Weighted clusters for the spin-1/2 Heisenberg model in a field on the line graph of the prismatic pentagonal lattice, J = (1, 1, 1, 1, 1), h = 1.5

Spins 1/2 sit on the infinite line graph of the prismatic pentagonal lattice (a site on each of its bonds, with two sites joined if those bonds meet). Its 2D cell has five sites (A, B1, B2, C1, C2), and C1(−1,1) is C1 shifted by (−1,1) cells. Each cell's twelve bonds form five symmetry classes:
class 1, J₁ = 1: B1–C1(−1,1), B1–C2(0,1), B2–C1, B2–C2 (making chains)
class 2, J₂ = 1: C1–C2, C1–C2(1,0) (making chains)
class 3, J₃ = 1: A–B1, A–B1(−1,0), A–B2, A–B2(−1,0) (making one-dimensional strands)
class 4, J₄ = 1: B1–B2 (making dimers)
class 5, J₅ = 1: A–A(1,0) (making chains)
H = Σ J Sᵢ·Sⱼ − h Σ Sᶻᵢ counts each bond once, with h = 1.5 and ħ = 1. Bound the ground-state energy per site, e.

Bounds are rounded outwards (lower ones down, upper ones up), and the levels in the term-by-term sum down; a tiny safety margin can shift even round values. Unless stated otherwise, gaps and percentages come from the printed numbers.

Let c₁, c₂, c₃, c₄, c₅ be the means of ⟨S·S⟩ over each class and m(A), m(B), m(C) those of ⟨Sᶻ⟩ over each letter's sites. Then e = 0.8 c₁ + 0.4 c₂ + 0.8 c₃ + 0.2 c₄ + 0.2 c₅ − 0.3 m(A) − 0.6 m(B) − 0.6 m(C). Let each bond take the field 0.25 |J| from an A site, 0.3 |J| from a B site and 0.375 |J| from a C site. One bond splits by its total Sᶻ, with levels −0.25 ± √(0.5² + 0.0375²), −0.0875, 0.5875 in class 1; −0.75, 0.25, −0.125, 0.625 in class 2; −0.25 ± √0.250625, −0.025, 0.525 in class 3; −0.75, 0.25, −0.05, 0.55 in class 4; −0.75, 0.25, 0, 0.5 in class 5. Term by term, e ≥ −(4/5) × 0.7515 − (4/5) × 0.75 − (4/5) × 0.7507 > −1.8018.

Any state bounds e from above. These repeat a unit along the given cell vectors, perhaps with commuting or disjoint gates on top, so that interval arithmetic can evaluate them on the infinite lattice.
optimized unit | repeated by | e ≤
five unentangled spins | (1,0) (0,1) | −0.4187
five spins with 12 commuting gates exp(−iθSᶻSᶻ), one a bond, in local axes | (1,0) (0,1) | −0.5340
one 15-site cluster | (3,0) (1,−1) | −0.5544
one 15-site cluster joined by three 4-site and one 3-site gate | (3,0) (1,−1) | −0.5747

For Anderson's cluster bound, spread one cell's total couplings, 4 for c₁, 2 for c₂, 4 for c₃, 1 for c₄, 1 for c₅, −1.5 for m(A), −3 for m(B) and −3 for m(C), over the matching terms in a cluster, to make an operator W. Averaged over its symmetry copies, ⟨W⟩ = 5e in the ground state, so e ≥ λ/5 for its lowest eigenvalue λ. The weights can be tuned, and other terms added with weights that cancel over equivalent places, since neither changes that average. These are five of 38 clusters tried with tuned weights, each the best trade-off of bound and simplicity in its size range, except IV, picked as a weaker contrast:
I, a class-1 bond with its six neighbours: B1, C1(−1,1), A, A(1,0), B2, C2(0,1), C2(−1,1), B2(−1,1)
II, a class-1 bond with its six neighbours and two further sites: B1, C1(−1,1), A, A(1,0), B2, C2(0,1), C2(−1,1), B2(−1,1), B1(−1,0), A(−1,0)
III, a pentagon with its seven neighbours: A, B2, C2, C1(−1,0), B2(−1,0), B1(0,−1), B1, B1(−1,0), A(1,0), A(−1,0), C1, C2(−1,0)
IV, a tetrahedron with eight of its ten neighbours: A, B1, B2, A(1,0), C1, C2, C2(0,1), C1(−1,1), B1(1,0), B1(−1,0), B2(1,0), B2(−1,0)
V, a pentagon with its seven neighbours and two further sites: A, B2, C2, C1(−1,0), B2(−1,0), B1(0,−1), B1, B1(−1,0), A(1,0), A(−1,0), C1, C2(−1,0), C1(−1,1), C2(−1,1)

The table has certified lower bounds on e, with the number of free weights in brackets. The gap is from a row's best bound to the best trial state's energy, relative to that energy's magnitude, 0.5747.
cluster | sites | bonds by class | equal weights | tuned weights | added pair terms | added three-site terms | gap | seconds
I | 8 | 4+2+4+1+1 | −0.7258 | −0.6579 (12) | −0.6542 (36) | −0.6533 (99) | 14% | 1
II | 10 | 5+2+6+1+2 | −0.7721 | −0.6455 (18) | −0.6407 (64) | not run | 11% | 2
III | 12 | 6+3+8+2+2 | −0.7323 | −0.6313 (10) | −0.6279 (34) | −0.6243 (116) | 8.6% | 18
IV | 12 | 4+2+8+3+1 | −0.8151 | −0.7001 (3) | −0.7001 (7) | −0.7001 (16) | 22% | 3
V | 14 | 8+4+8+2+2 | −0.7267 | −0.6303 (13) | −0.6271 (53) | not run | 9.1% | 33
On III, tuned weights close 64% of the gap from −0.7323, added pair terms 2.2% and added three-site terms 2.3%. The 10 sites of II beat the 12 of IV by 0.0594.

Number the sites of III from 1 to 12. Each row's terms share its weight evenly.
for | terms | equal weight | mean in a ground state of that W | tuned weight
c₁ | 2–3, 4–5 | 4/3 | −0.584 | 1.74
c₁ | 2–11, 5–12 | 4/3 | −0.058 | 0.97
c₁ | 3–6, 4–6 | 4/3 | −0.086 | 1.29
c₂ | 3–4 | 2/3 | −0.220 | 0.91
c₂ | 3–11, 4–12 | 4/3 | 0.040 | 1.09
c₃ | 1–2, 1–5 | 1 | −0.055 | 1.36
c₃ | 1–7, 1–8 | 1 | −0.325 | 0.97
c₃ | 2–9, 5–10 | 1 | −0.096 | 0.99
c₃ | 7–9, 8–10 | 1 | 0.249 | 0.68
c₄ | 2–7, 5–8 | 1 | −0.088 | 1
c₅ | 1–9, 1–10 | 1 | −0.368 | 1
m(A) | 1 | −0.5 | −0.307 | −0.9
m(A) | 9, 10 | −1 | 0.430 | −0.6
m(B) | 2, 5 | −1.2 | −0.006 | −1.87
m(B) | 6 | −0.6 | 0.429 | −0.5
m(B) | 7, 8 | −1.2 | 0.451 | −0.63
m(C) | 3, 4 | −1.5 | 0.077 | −2.48
m(C) | 11, 12 | −1.5 | 0.487 | −0.52
Equal weights let c₃ be −0.325 on 1–7 but 0.249 on the equivalent 7–9. Tuning gives these two terms the weights 0.49 and 0.34, and both means become −0.050 in a mixture of the tuned W's lowest states. For total Sᶻ = −1, 0, 1, 2, 3, W's lowest levels are −3.0150, −3.1064, −3.1567, −3.1565, −3.1416, and no other sector goes below the least of them. With these rounded weights, interval Cholesky factorization proves W ≥ −3.1568, so e ≥ −0.6314. The table's −0.6313 comes from a separate certificate, with the weights tuned to seven decimals.

That optimum still tells apart operators that the lattice makes equivalent. Added terms equalize the sets (a), (b) and (c) in turn, each the best of up to four tried, using five of the 24 further free weights.
set | added terms | mean just before its turn | weight
(a) | SˣSˣ + SʸSʸ on 2–4, 3–5 | 0.040 | −0.115
(a) | SˣSˣ + SʸSʸ on 6–11, 6–12 | 0.078 | 0.115
(b) | Sᶻ₃Sᶻ₇, Sᶻ₄Sᶻ₈ | 0.076 | 0.068
(b) | Sᶻ₇Sᶻ₁₁, Sᶻ₈Sᶻ₁₂ | 0.025 | −0.068
(c) | Sᶻ₁Sᶻ₂, Sᶻ₁Sᶻ₅ | −0.011 | −0.059
(c) | Sᶻ₁Sᶻ₇, Sᶻ₁Sᶻ₈ | −0.010 | 0.221
(c) | Sᶻ₂Sᶻ₉, Sᶻ₅Sᶻ₁₀ | −0.022 | −0.257
(c) | Sᶻ₇Sᶻ₉, Sᶻ₈Sᶻ₁₀ | −0.004 | 0.095
The 18 earlier weights are now 1.705, 1.014, 1.281, 0.858, 1.142, 1.411, 0.849, 1.116, 0.624, 1, 1, −0.906, −0.594, −1.872, −0.491, −0.637, −2.404, −0.596. With this rounding, W ≥ −3.1501, so e ≥ −0.6301, a gain of 0.0013. With unrounded weights, the three steps bring 40.6%, 30.7% and 28.7% of the gain. The table's −0.6279 comes from a separate certificate, with all 34 free weights tuned to seven decimals.

The best lower bound is the table's entry for III with added three-site terms, whose certificate isn't printed. So −0.6243 ≤ e ≤ −0.5747, which is 0.1560 to 0.2056 below the unentangled state's −0.4187. Diagonalizing 15 sites with periods (2,−1) (1,1) gives an uncertified −0.5926.
uncertified mean | optimum of cluster III | best trial state | difference × coefficient in e
c₁ | −0.2263 | −0.1790 | 0.0378
c₂ | −0.0783 | −0.1333 | −0.0220
c₃ | −0.0485 | −0.0589 | −0.0083
c₄ | −0.3426 | −0.1694 | 0.0346
c₅ | −0.3579 | −0.2364 | 0.0243
m(A) | 0.1297 | 0.1320 | −0.0007
m(B) | 0.1009 | 0.1636 | −0.0376
m(C) | 0.2228 | 0.1871 | 0.0214
The last column adds up to 0.0495, which differs from cluster III's gap of 0.0496 owing to rounding.

Retuning cluster III, without added terms, at other values of h gives these bounds, beside some of its uncertified means:
h | e ≥ | m(A) | m(B) | m(C)
0 | −0.5026 | 0.00 | 0.00 | 0.00
0.5 | −0.5150 | 0.03 | 0.05 | 0.08
1 | −0.5620 | 0.11 | 0.04 | 0.21
2 | −0.7228 | 0.17 | 0.21 | 0.24
2.5 | −0.8389 | 0.25 | 0.26 | 0.24
3.5 | −1.1844 | 0.13 | 0.48 | 0.50
Used as a trial state at another h, the original ground state has energy e + (−0.2 m(A) − 0.4 m(B) − 0.4 m(C))(h − 1.5), which can't be below that row's bound. Since e ≤ −0.5747, h = 2.5 gives 0.2 m(A) + 0.4 m(B) + 0.4 m(C) ≤ (−0.8389 + 0.5747)/(−1) ≤ 0.265 and h = 0.5 gives 0.2 m(A) + 0.4 m(B) + 0.4 m(C) ≥ (−0.5150 + 0.5747)/1 ≥ 0.059.